Casimir bounds for a Heisenberg magnet on the infinite dice lattice

Site i has spin sᵢ and spin vector Sᵢ (ħ = 1), for which its name also stands. Letters name the sites of a cell, subscripts give the cell's coordinates, and H is the sum of h over all translations. Enclose the ground-state energy per cell, e₀, for
  (a) h = a₀₀·b₀₀ + a₁₀·b₀₀ + a₀₁·b₀₀ + 2a₁₀·c₀₀ + 2a₀₁·c₀₀ + 2a₁₁·c₀₀, with spin 1/2 on sites a and b; 1 on site c
  (b) h = 2a₀₀·b₀₀ + 2a₁₀·b₀₀ + 2a₀₁·b₀₀ + a₁₀·c₀₀ + a₀₁·c₀₀ + a₁₁·c₀₀, with all spins 1
  (c) h = 3a₀₀·b₀₀ + 3a₁₀·b₀₀ + 3a₀₁·b₀₀ + 2a₁₀·c₀₀ + 2a₀₁·c₀₀ + 2a₁₁·c₀₀, with all spins 1
  (d) h = a₀₀·b₀₀ + a₁₀·b₀₀ + a₀₁·b₀₀ + a₁₀·c₀₀ + a₀₁·c₀₀ + a₁₁·c₀₀, with all spins 1

Bounds are rounded outwards (lower ones down, upper ones up). Percentages come from the rounded numbers as printed.

(a) Giving each term its own lowest eigenvalue, e₀ ≥ −33/4. Larger blocks can do better, and the addition of angular momenta solves some of them. Translates of a term count as the same term.

If the spins of two groups of sites add up to p ≥ q, the scalar product of their spin vectors is at least −q(p + 1). Allowing stars (a site with some of its neighbours), write h as the sum of the left sides in
  a₁₁·(c₀₀ + c₁₀ + c₀₁) ≥ −(1/2)·4 = −2
  a₁₁·(c₀₀ + b₁₀ + c₁₀ + b₀₁ + c₀₁ + b₁₁) ≥ −(1/2)·(11/2) = −11/4
The shared terms add up: 1 + 1 = 2 for a₁₁·c₀₀, a₀₁·c₀₀, a₁₀·c₀₀. So e₀ ≥ −19/4 = −4.75. Allowing bipartite blocks (two groups with every bond between them) gains nothing.

For an upper bound, take the state, repeated under the translations (x, y) with y even, with
  b₁₁ + c₁₁ + c₀₂ (spin 5/2) and a₁₂ coupled to spin 2 down, with scalar product −7/4 and ⟨b₁₁ᶻ⟩ = −7/15, ⟨c₁₁ᶻ⟩ = ⟨c₀₂ᶻ⟩ = −14/15, ⟨a₁₂ᶻ⟩ = 1/3
  a₁₁ᶻ = 1/2, b₀₀ᶻ = −1/2
In a group of sites at its largest spin p, Sᵢ acts as sᵢ/p times the group's spin, and an inner bond gives sᵢsⱼ. The moments follow from a rule: if spins p and q are coupled to total spin S with Sᶻ = S, the first has the mean z component [S(S+1) + p(p+1) − q(q+1)]/(2S + 2). A bond between separate factors of the state gives ⟨Sᵢᶻ⟩⟨Sⱼᶻ⟩. Two cells give e₀ ≤ [(1/3)·(−1/2) + (−1/2)·(1/3) + (−1/2)·(1/2) + 2·(−7/10) + 2·(−14/15)·(1/2) + 2·(−14/15)·(1/2) + (1/2)·(−7/15) + (−7/15)·(1/2) − 7/20 + 2·(−14/15)·(1/2) + 2·(−7/10) + 2·(−14/15)·(1/3)]/2 = −343/90 ≤ −3.8111.

Hence −4.75 ≤ e₀ ≤ −3.8111, a gap of 25% of the trial energy's depth below the spectrum's mean (at 0).

(b) Term by term, e₀ ≥ −18.

Allowing stars, write h as the sum of the left sides in
  a₁₁·(b₁₀ + b₀₁ + b₁₁) ≥ −1·4 = −4
  a₁₁·(c₀₀ + b₁₀ + c₁₀ + b₀₁ + c₀₁ + b₁₁) ≥ −1·7 = −7
Here 1 + 1 = 2 for a₀₁·b₀₀, a₁₀·b₀₀, a₀₀·b₀₀. So e₀ ≥ −11. Allowing bipartite blocks gains nothing.

For an upper bound, take the state, repeated in every cell, with
  a₀₀ᶻ = −1, b₀₀ᶻ = c₀₀ᶻ = 1
This gives ⟨h⟩ = 2·(−1) + 2·(−1) + 2·(−1) − 1 − 1 − 1 = −9.

Hence −11 ≤ e₀ ≤ −9, a gap of 22% of the trial energy's depth below the spectrum's mean (at 0).

(c) Term by term, e₀ ≥ −30.

Allowing stars, write h as the sum of the left sides in
  a₁₁·(b₁₀ + b₀₁ + b₁₁) ≥ −4
  2a₁₁·(c₀₀ + b₁₀ + c₁₀ + b₀₁ + c₀₁ + b₁₁) ≥ −2·1·7 = −14
Here 1 + 2 = 3 for a₀₁·b₀₀, a₁₀·b₀₀, a₀₀·b₀₀. So e₀ ≥ −18. Allowing bipartite blocks gains nothing.

For an upper bound, take the state, repeated in every cell, with
  a₀₀ᶻ = −1, b₀₀ᶻ = c₀₀ᶻ = 1
This gives ⟨h⟩ = 3·(−1) + 3·(−1) + 3·(−1) + 2·(−1) + 2·(−1) + 2·(−1) = −15.

Hence −18 ≤ e₀ ≤ −15, a gap of 20% of the trial energy's depth below the spectrum's mean (at 0).

(d) Term by term, e₀ ≥ −12.

Allowing stars, write h as the sum of the left sides in
  a₁₁·(c₀₀ + b₁₀ + c₁₀ + b₀₁ + c₀₁ + b₁₁) ≥ −1·7 = −7
So e₀ ≥ −7. Allowing bipartite blocks gains nothing.

For an upper bound, take the state, repeated in every cell, with
  a₀₀ᶻ = −1, b₀₀ᶻ = c₀₀ᶻ = 1
This gives ⟨h⟩ = −1 − 1 − 1 − 1 − 1 − 1 = −6.

Hence −7 ≤ e₀ ≤ −6, a gap of 17% of the trial energy's depth below the spectrum's mean (at 0).